The mixture A₅B₅C in a one-dimensional trap, with contact forces

Five bosons A of mass 4, five bosons B of mass 1 and one particle C of mass 3 move in ℝ, each with p²/2m + ½mx² (ħ = ω = 1). A pair at distance r has V = 0.25δ(r) for AA, V = −δ(r) for AB, V = 0.25δ(r) for AC, V = −0.25δ(r) for BB and V = −0.25δ(r) for BC. E is the ground-state energy.

Bounds, including those on the pairs' levels, are rounded outwards (lower ones down, upper ones up). The gap and percentages come from the printed numbers.

The total mass is 20 + 5 + 3 = 28. Post's identity makes H − 1/2 a sum of pair terms ½wp² + ½kr² + V, with k = mm′/28 and w = (m + m′)²/(28mm′). For gδ(r) the lowest level is η√(wk), where 2Γ(¾ − η/2)/Γ(¼ − η/2) = −γ and γ = g/(w³k)^¼.
pair | number | k | w | √(wk) | γ | η | level ≥
AA | 10 | 4/7 | 1/7 | 0.2857 | 1.2374 | 0.9503 | 0.2715
AB | 25 | 1/7 | 25/112 | 0.17857 | −5.008792 | −12.53406 | −2.2383
AC | 5 | 3/7 | 7/48 | 0.2500 | 1.309 | 0.9659 | 0.2414
BB | 10 | 1/28 | 1/7 | 0.07143 | −2.4749 | −3.0233 | −0.2160
BC | 5 | 3/28 | 4/21 | 0.14286 | −1.515544 | −1.05760 | −0.1511
So E ≥ 0.5 + 10 × 0.2715 − 25 × 2.2383 + 5 × 0.2414 − 10 × 0.2160 − 5 × 0.1511 = −54.4510.

The internal kinetic energy of A₅ and B₅ can be reshared, since any normalized mix of pᵢ − P/N, pⱼ − P′/N′ and two species' relative momentum is conjugate to r, with P and P′ their total momenta. A share s from N bosons of total mass M gives like pairs w = 4s/M, and n unlike pairs √w = Σ√(s(N − 1)²/Mn) + √((M + M′)²/28MM′n). A gives 0.039 (was 5/7) to AA, 0.959 (was 5/28) to AB and 0.002 (was 3/28) to AC; B gives 0.838 (was 5/7) to AB, 0.131 (was 5/28) to BB and 0.031 (was 3/28) to BC (0.19 s to optimize).
pair | w, rounded down | √(wk) | γ | η | level ≥
AA | 0.039 × 1/5 ≥ 0.0078000 | 0.06676 | 10.96 | 1.4010 | 0.0935
AB | [√(0.959 × 4/125) + √(0.838 × 16/125) + √(1/112)]² ≥ 0.35662 | 0.22571 | −3.524684 | −6.19179 | −1.3976
AC | [√(0.002 × 4/25) + √(529/8400)]² ≥ 0.072274 | 0.1760 | 2.2167 | 1.1117 | 0.1956
BB | 0.131 × 4/5 ≥ 0.10480 | 0.06118 | −3.12218 | −4.8488 | −0.2967
BC | [√(0.031 × 16/25) + √(16/525)]² ≥ 0.099495 | 0.10325 | −2.466597 | −3.00258 | −0.3101
Now E ≥ 0.5 + 10 × 0.0935 − 25 × 1.3976 + 5 × 0.1956 − 10 × 0.2967 − 5 × 0.3101 = −37.0445.

From above take exp(−½Σar²), with a = 1.6 for AA, 1.9 for AB, 0.33 for AC, 0.4 for BB and 0.16 for BC. A pair has ⟨r²⟩ = (1/2)R and ⟨δ⟩ = 1/√(πR), where R is its resistance in a network of conductances a. Modes within A have stiffness 5 × 1.6 + 5 × 1.9 + 1 × 0.33 = 17.83 and within B have stiffness 5 × 1.9 + 5 × 0.4 + 1 × 0.16 = 11.66. Energies are rounded up.
pair | R | (1/4)a(1/m + 1/m′) | (1/4)kR | ⟨V⟩ | all such pairs
AA | 2/17.83 ≈ 0.11217 | 0.2000 | 0.0161 | 0.4212 | 6.3730
AB | (4/5)/17.83 + (4/5)/11.66 + 1/48.04 ≈ 0.1343 | 0.5938 | 0.0048 | −1.5395 | −23.5225
AC | (4/5)/17.83 + 1/2.4367 ≈ 0.4553 | 0.0482 | 0.0488 | 0.2091 | 1.5305
BB | 2/11.66 ≈ 0.1715 | 0.2000 | 0.0016 | −0.3405 | −1.3890
BC | (4/5)/11.66 + 1/2.3946 ≈ 0.4862 | 0.0534 | 0.0131 | −0.2022 | −0.6785
With the centre of mass, E ≤ −17.1865.

So −37.0445 ≤ E ≤ −17.1865. The gap 19.8580 is 41% of the trial state's Σ|⟨V⟩| = 48.2, and resharing closed 47% of Post's. Gaussians of the unrounded widths overshoot the reshared levels by totals of 3.6118 for AA, 13.1693 for AB, 0.5099 for AC, 1.1055 for BB and 0.8608 for BC, leaving 0.6007 for the trial state's extra kinetic energy and rounding. Attraction wins, as E is below the free 5.5. Without the trap this state has internal energy −18.293 or less, so some of the atoms bind by themselves.

Changing only AB gives:
V for AB | A's share to AB | Post | reshared | upper
δ(r) | 0.412 | 7.294 | 8.268 | 15.957
−0.5δ(r) | 0.821 | −12.324 | −9.213 | −2.224
−2δ(r) | 0.995 | −222.484 | −137.897 | −75.009